Zero-point energy of ¹³⁹La¹⁹F from local energies

The ¹Σ⁺ state of ¹³⁹La¹⁹F, not rotating, is modelled in cm⁻¹ on the whole line by

H = −2.269 d²/dx² + V, V = 35610y² + 1000y³ + 2200y⁴, y = 1 − e⁻ˣ < 1.

Here x = 1.5(r − 2.075) for a bond length r in Å, and the reduced mass 16.713 u gives the kinetic coefficient K = 2.269. V was fitted to CCSD(T)/def2-TZVPP energies from 1.86 to 2.40 Å (rms error 2 cm⁻¹ about its unrounded minimum) and made to keep a single well outside that range; the rounded numbers define H.

Enclose the lowest eigenvalue E₀, and test the spectroscopic formulas for ¹³⁹La¹⁹F against it. All claims are about this model, not about experiment.

Bounds, including any figure marked "at least", are rounded outwards (lower ones down, upper ones up). Slacks and percentages come from the printed numbers.

Expanding, V = 35610(x² − 0.9719x³ + 0.603x⁴ + …). Perturbation theory then gives levels Y₀₀ + ωₑ(v + ½) − ωₑxₑ(v + ½)², with ωₑ = 2√(2.269·35610) = 568.503615, ωₑxₑ = 1.966508 and Dunham's constant Y₀₀ = 0.044211.

A Morse curve D(y − η)² has levels (2v + 1)√(KD)(1 − η) − K(v + ½)². With D = 35517.8 and η = −7×10⁻⁵, V minus that curve is about −0.000174 − 4.972y + 92.2y² + 1000y³ + 2200y⁴, which is at least −0.055 (lowest at y = 0.020). So

E₀ ≥ √(2.269·35517.8)·1.00007 − 2.269/4 − 0.055 ≥ 283.28.

For A = d/dx + W(y), H = K A†A + U with U = V − KW² + K(1 − y)dW/dy, so E₀ ≥ min U. A linear W repeats the Morse comparison. A term wy² in W would cancel the 1000y³ at w ≈ 1.76, and keeps U bounded below for |w| < √(2200/2.269) = 31.1. Take

W = −0.48597 + 125.3y + 1.76y²,
U ≈ 283.7698 + 0.009262y − 17.61y² − 0.7561y³ + 2193y⁴.

U has minima 283.7341 at y = −0.063 and 283.7349 at y = 0.063, so E₀ ≥ 283.734. That removes 87% of the Morse bound's slack. It is still 0.070 under the best upper bound below, 283.8040712. In an uncertified grid solution the discarded K⟨A†A⟩ accounts for 4.8×10⁻⁵ cm⁻¹, and the rest is the mean of U above the bound.

From above, take φ = exp(−124.92x − 125.4e⁻ˣ). Integrating by parts, 250.8⟨yⁿ⁺¹⟩ = (0.96 − n)⟨yⁿ⟩ + n⟨yⁿ⁻¹⟩, so ⟨y⟩ = 0.003828, ⟨y²⟩ = 0.00398663034, ⟨y³⟩ = 1.3993×10⁻⁵ and ⟨y⁴⟩ = 4.75731×10⁻⁵. The kinetic energy is 2.269·124.92/2, and

E₀ ≤ ⟨H⟩ ≈ 141.721740 + 141.963907 + 0.013993 + 0.104661, at most 283.80431.

The local energy Hφ/φ ≈ 284.01 − 11.38y − 70.39y² + 1000y³ + 2200y⁴ has variance σ² = 0.38602. Also V ≥ 35500y² − 1, which puts E₁ above 845.3. Temple's inequality, E₀ ≥ ⟨H⟩ − σ²/(E₁ − ⟨H⟩), then lowers ⟨H⟩ by 0.38602/(845.3 − 283.80431) ≈ 0.000687, to E₀ ≥ 283.80361.

Now multiply φ by a polynomial F(y). Any positive ψ gives Barta's bound E₀ ≥ min Hψ/ψ, which is the factorization with W = −ψ′/ψ; a linear program chooses F for it. Temple's bound uses the F of lowest energy (Ritz's). Each slack is the distance below 283.8040712, relative to the anharmonic shift |E₀ − ωₑ/2| = 0.448.

degree ≤ | Barta | slack | Temple | slack | Ritz (upper) | time
0 | 269.15 | 3270% | 283.80361 | 0.10% | 283.80431 | 200 ms
2 | 283.40 | 90% | 283.80367 | 0.090% | 283.80428 | 400 ms
4 | 283.705 | 22% | 283.8040695 | 0.00038% | 283.8040716 | 500 ms
6 | 283.8005 | 0.80% | 283.8040711 | 2.2×10⁻⁵% | 283.8040712 | 700 ms
8 | 283.804005 | 0.015% | 283.8040711 | 2.2×10⁻⁵% | 283.8040712 | 2.3 s

Barta's certificate for degree ≤ 6 is F = 1 + 0.006232y + 0.0462y² − 0.546y³ − 1.386y⁴ − 0.94y⁵ + 1.82y⁶. Its local energy dips to 283.80075 at y = −0.123, 283.80058 at y = −0.011 and 283.80056 at y = 0.096, while φ has an rms width of 0.063 in y. Sturm's theorem shows that neither F nor (H − 283.8005)(Fφ)/φ has a root with y ≤ 1.

Barta's bound passes Temple's for φ alone at degree 8. For ¹³⁹La¹⁹F the best enclosure is 283.8040711 ≤ E₀ ≤ 283.8040712 cm⁻¹. Hence ωₑ/2 = 284.252 is too high by at least 0.44, ωₑ/2 − ωₑxₑ/4 = 283.7602 is too low by at least 0.043 and ωₑ/2 − ωₑxₑ/4 + Y₀₀ = 283.804392 is too high by at least 0.00032.

Gaps and ratios use the printed bounds unless stated. Intermediate decimals and uncertified values are each rounded from full precision. The final lower bound is the table's at degree 6, and the worked certificates are lower rungs.